Two electrons in an oblate quantum dot

Two electrons in a trap with frequencies 1, 1 and 1.5 have the relative Hamiltonian H = p² + ¼[x² + y² + 2.25z²] + λ/r on ℝ³, in oscillator units, with λ = 6. E₁ ≤ E₂ ≤ … are its singlet levels that are even in z, with angular momentum 2 about that axis.

Bounds, including ρ, are rounded outwards (lower ones down, upper ones up). Gaps come from the printed numbers.

At λ = 0, the levels 1.5(i + ½) + (j + 1), with i even and j = 2, 4, …, begin with 3.75 at (0, 2), 5.75 at (0, 4), 6.75 at (2, 2), 7.75 at (0, 6), 8.75 at (2, 4) and 9.75 at (0, 8). The tangent 6/r ≥ 9/2.98 − 3r²/2.98³ takes 0.45345 off each squared trap frequency, leaving modes 1.3404 and 0.7393. So E₁ ≥ 5.908 from 3.0201 + 0.5 × 1.3404 + 3 × 0.7393 and E₂ ≥ 7.386 from 3.0201 + 0.5 × 1.3404 + 5 × 0.7393.

Trial functions are rᵏ Y(l, m = 2) exp(−0.3r²), with θ the angle from the z axis and |l| ≤ k ≤ D. H sends rᵏ to [l(l + 1) − k(k + 1)]rᵏ⁻² + λrᵏ⁻¹ + (1.2k + 1.8)rᵏ + (−0.11 + 0.3125 cos²θ)rᵏ⁺², and between l = 2, 4 and 6, cos²θ has diagonal 1/7, 31/77, 5/11 and couplings √(4/147) and √(224/4719).

Levels rise with λ, and if Eₙ₊₁ ≥ ρ, a state with mean η < ρ and variance σ² proves Eₙ ≥ η − σ²/(ρ − η). So start from E₆ ≥ 9.75, and raise λ while the Ritz value of E₅ (D = 28) stays under that.
λ | Ritz values just below η | η − σ²/(ρ − η) | from here on
3 | 5.00, 6.89, 7.80, 8.82 | 9.7050 − (2.0×10⁻¹⁶)/(9.75 − 9.7050) | E₅ ≥ 9.704
5.5 | 5.95, 7.79, 8.64 | 9.6636 − (1.8×10⁻¹⁶)/(9.704 − 9.6636) | E₄ ≥ 9.663

At λ = 6, take ρ = 9.663. On the lowest three Ritz vectors, each negative eigenvalue μ of H − ρ against (H − ρ)² gives one of Lehmann's lower bounds ρ + 1/μ, from E₃ down. E₁'s gap is relative to its Coulomb shift 2.38.
D | functions | E₃ | E₂ | E₁ | σ² for E₁ | gap | time
4 | 4 | [8.12, 9.05] | [7.35, 8.39] | [6.106, 6.155] | 0.10 | 2.1% | 6 ms
6 | 9 | [8.72, 8.83] | [7.894, 7.994] | [6.1309, 6.1326] | 0.0051 | 0.071% | 9 ms
8 | 16 | [8.7973, 8.8055] | [7.9555, 7.9623] | [6.131726, 6.131775] | 0.00017 | 0.0021% | 10 ms
12 | 36 | [8.804316, 8.804332] | [7.9607003, 7.9607102] | [6.131755245, 6.131755274] | 1.0×10⁻⁷ | 1.2×10⁻⁶% | 20 ms
For E₁ alone, ρ = 7.386 would have served too. E₁'s trial state has weights 0.9615, 0.0373, 0.0012 in l = 2, 4, 6, and under 0.0001 in each other l.